Handy–Bessis bounds for the potential 5/r + 0.1r² (two dimensions, ℓ = 2)

A particle in two dimensions has H = p² + V(r), with V = 5/r + 0.1r² and ħ = 2m = 1. Its angular momentum is ℓ = 2. Bound the lowest level of this sector, E₀.

Bounds, including derived ones, are rounded outwards (lower ones down, upper ones up). Widths and widening factors come from the printed numbers.

The reduced radial function u obeys −u″ + Uu = Eu, with U = 3.75r⁻² + 5r⁻¹ + 0.1r², and vanishes at the origin like r^(5/2). The lowest state has no node, so μₜ = ∫rᵗ Gu dr, with G = r^(5/2), are the moments of a positive measure. For a test function Gh, (H − E)Gh = GR with
  R = −h″ − 5r⁻¹h′ + (0.1r² + 5r⁻¹ − E)h.
At E = E₀, ∫GRu dr = 0. Taking h = rᵗ gives
  0.1μₜ₊₂ − Eμₜ + 5μₜ₋₁ − t(t + 4)μₜ₋₂ = 0
With μ₀ = 1, in terms of E, μ₁ and μ₋₁,
  μ₂ = 10E − 50μ₋₁
  μ₃ = −50 + 10Eμ₁ + 50μ₋₁
  μ₄ = 120 + 100E² − 50μ₁ − 500Eμ₋₁
  μ₅ = −1000E + 210μ₁ + 100E²μ₁ + 2500μ₋₁ + 500Eμ₋₁

Their Hankel matrix must be positive, also when weighted by r⁻¹. For instance,
  μ₂ − μ₁² = 10E − 50μ₋₁ − μ₁² ≥ 0
  μ₁μ₃ − μ₂² = −100E² − 50μ₁ + 1000Eμ₋₁ + 10Eμ₁² + 50μ₁μ₋₁ − 2500μ₋₁² ≥ 0
Where that fails, some h has R > 0, which the integral above forbids at E₀. At E = 3.2,
  h = r² − 13r + 44
  h′ = 2r − 13
  h″ = 2
  R = 0.1r⁴ − 1.3r³ + 1.2r² + 46.6r − 217.8 + 285r⁻¹
R is positive for r > 0, with minimum 0.55 at r ≈ 3.26. As h > 0 too, the local energy E + R/h exceeds E, and E₀ > 3.2 (Barta).
At E = 3.65,
  h = r⁶ − 40r⁵ + 660r⁴ − 5620r³ + 25260r² − 53400r + 33890
  h′ = 6r⁵ − 200r⁴ + 2640r³ − 16860r² + 50520r − 53400
  h″ = 30r⁴ − 800r³ + 7920r² − 33720r + 50520
  R = 0.1r⁸ − 4r⁷ + 62.35r⁶ − 411r⁵ − 143r⁴ + 20273r³ − 138030r² + 439230r − 693818.5 + 436450r⁻¹
R is positive for r > 0, with minimum 3.7 at r ≈ 4.68. Here h changes sign at r ≈ 1.04 and 6.24. Kept only where h < 0, so that hR < 0, the test function is a trial state of energy below E, so E₀ < 3.65.
The table has the best bounds found as more moments are used, each with an exactly checked h. Diagonalization guides the search for E. The interval's width is relative to the first excitation energy in this sector, E₁ − E₀ ≈ 1.18.

moments up to | matrix size | E₀ | width | seconds
r² | 2 | ≥ 2.55 | — | 0.01
r⁴ | 3 | ≥ 3.29 | — | 0.02
r⁶ | 4 | [3.33, 4.03] | 0.59 | 0.03
r⁸ | 5 | [3.45, 3.62] | 0.14 | 0.03
r¹⁰ | 6 | [3.538, 3.582] | 0.037 | 0.03
r¹² | 7 | [3.538, 3.5500] | 0.010 | 0.04
r¹⁴ | 8 | [3.5449, 3.5477] | 0.0024 | 0.05
r¹⁶ | 9 | [3.54633, 3.54675] | 3.6×10⁻⁴ | 0.06
r²⁰ | 11 | [3.546429, 3.546454] | 2.1×10⁻⁵ | 0.1
r²⁴ | 13 | [3.5464394, 3.54644018] | 6.6×10⁻⁷ | 0.2
r²⁸ | 15 | [3.54644005, 3.54644008] | 2.5×10⁻⁸ | 0.2

With moments up to r¹⁰: leaving out the matrix weighted by r⁻¹ widens the interval to [2.37, 6.20], by a factor of 87. Any positive factor may multiply both the measure and the test function, which changes the recursion. With moments up to r¹⁰, and factors scaled to the diagonalized state's size:

factor | E₀ | width
exp(−0.3r) | [3.528, 3.557] | 0.025
exp(−r) | [3.5438, 3.555] | 0.0095
exp(−2r) | [3.5433, 3.557] | 0.012
exp(−0.04r²) | [3.540, 3.5498] | 0.0083
exp(−0.1r²) | [3.54631, 3.54664] | 2.8×10⁻⁴
exp(−0.3r²) | ≤ 3.570 | —

With the factor exp(−0.1r²),
  R = −h″ + (0.4r − 5r⁻¹)h′ + (0.06r² + 1.2 + 5r⁻¹ − E)h
  0.06μₜ₊₂ + [0.4(t + 3) − E]μₜ + 5μₜ₋₁ − t(t + 4)μₜ₋₂ = 0
At E = 3.537,
  h = r⁴ − 13r³ + 40r² + 29r + 80
  h′ = 4r³ − 39r² + 80r + 29
  h″ = 12r² − 78r + 80
  R = 0.06r⁶ − 0.78r⁵ + 1.663r⁴ + 21.521r³ − 153.68r² + 416.827r − 521.96 + 255r⁻¹
R is positive for r > 0, with minimum 0.096 at r ≈ 3.42. Also h > 0, so E₀ > 3.537.
At E = 3.548,
  h = r⁶ − 18.5r⁵ + 90r⁴ + 105r³ − 760r² − 3304r − 3130
  h′ = 6r⁵ − 92.5r⁴ + 360r³ + 315r² − 1520r − 3304
  h″ = 30r⁴ − 370r³ + 1080r² + 630r − 1520
  R = 0.06r⁸ − 1.11r⁷ + 5.452r⁶ + 17.738r⁵ − 265.42r⁴ + 963.72r³ − 1366.32r² + 431.192r − 50.76 + 870r⁻¹
R is positive for r > 0, with minimum 1.9 at r ≈ 4.04. Here h changes sign at r ≈ 7.98, so E₀ < 3.548.

moments up to | E₀ with this factor | width | seconds
r² | ≥ 3.36 | — | 0.02
r⁴ | [3.36, 3.589] | 0.19 | 0.03
r⁶ | [3.540, 3.583] | 0.036 | 0.04
r⁸ | [3.5434, 3.5476] | 0.0036 | 0.04
r¹⁰ | [3.54631, 3.54664] | 2.8×10⁻⁴ | 0.05
r¹² | [3.546430, 3.546450] | 1.7×10⁻⁵ | 0.05
r¹⁴ | [3.5464393, 3.54644042] | 9.5×10⁻⁷ | 0.07
r¹⁶ | [3.54644004, 3.54644015] | 9.3×10⁻⁸ | 0.09

Together, these bounds put E₀ in [3.54644005, 3.54644008].

Perturbation theory about the Coulomb potential −5/r, whose lowest state is r^(5/2) exp(−r), multiplies that state by 1 + h₁ + h₂ + …, with
  h₁ = (480r − 21r² − 4r³)/240
  h₂ = (1023795r² − 106020r³ − 14925r⁴ + 984r⁵ + 80r⁶)/576000
Its partial sums, of the terms as rounded, compare with the best bounds on E₀ as follows.

order | energy term | sum | (sum − nearer bound)/(E₁ − E₀)
0 and 1 | 4.05 | 4.050 | 0.43
2 | −4253/3200 ≈ −1.329 | 2.721 | −0.70
3 | ≈ 2.077 | 4.798 | 1.1
4 | ≈ −3.918 | 0.880 | −2.3
5 | ≈ 26.431 | 27.311 | 20

Let E* be the lowest level for ℓ = 3. With test functions r^(7/2) exp(−0.1r²) h,
  R = −h″ + (0.4r − 7r⁻¹)h′ + (0.06r² + 1.6 + 5r⁻¹ − E)h
  0.06μₜ₊₂ + [0.4(t + 4) − E]μₜ + 5μₜ₋₁ − t(t + 6)μₜ₋₂ = 0
  μ₂ = (−80 + 50E − 250μ₋₁)/3
  μ₃ = (−250 − 100μ₁ + 50Eμ₁ + 350μ₋₁)/3
  μ₄ = (12000 − 10000E + 2500E² − 750μ₁ + 30000μ₋₁ − 12500Eμ₋₁)/9
At E = 3.95,
  h = r⁴ − 11r³ + 10r² + 130r + 190
  h′ = 4r³ − 33r² + 20r + 130
  h″ = 12r² − 66r + 20
  R = 0.06r⁶ − 0.66r⁵ − 0.15r⁴ + 25.45r³ − 99.1r² + 93.5r + 43.5 + 40r⁻¹
R is positive for r > 0, with minimum 0.51 at r ≈ 3.50. Also h > 0, so E* > 3.95.
At E = 4,
  h = r⁴ − 40r³ + 540r² − 2300r + 700
  h′ = 4r³ − 120r² + 1080r − 2300
  h″ = 12r² − 240r + 1080
  R = 0.06r⁶ − 2.4r⁵ + 31.6r⁴ − 85r³ − 1062r² + 8380r − 21820 + 19600r⁻¹
R is positive for r > 0, with minimum 8.4 at r ≈ 2.70. Here h changes sign at r ≈ 0.329 and 7.35, so E* < 4.
Moments up to r¹⁶ put E* in [3.96840138, 3.96840147], and E* − E₀ in [0.42196130, 0.42196142].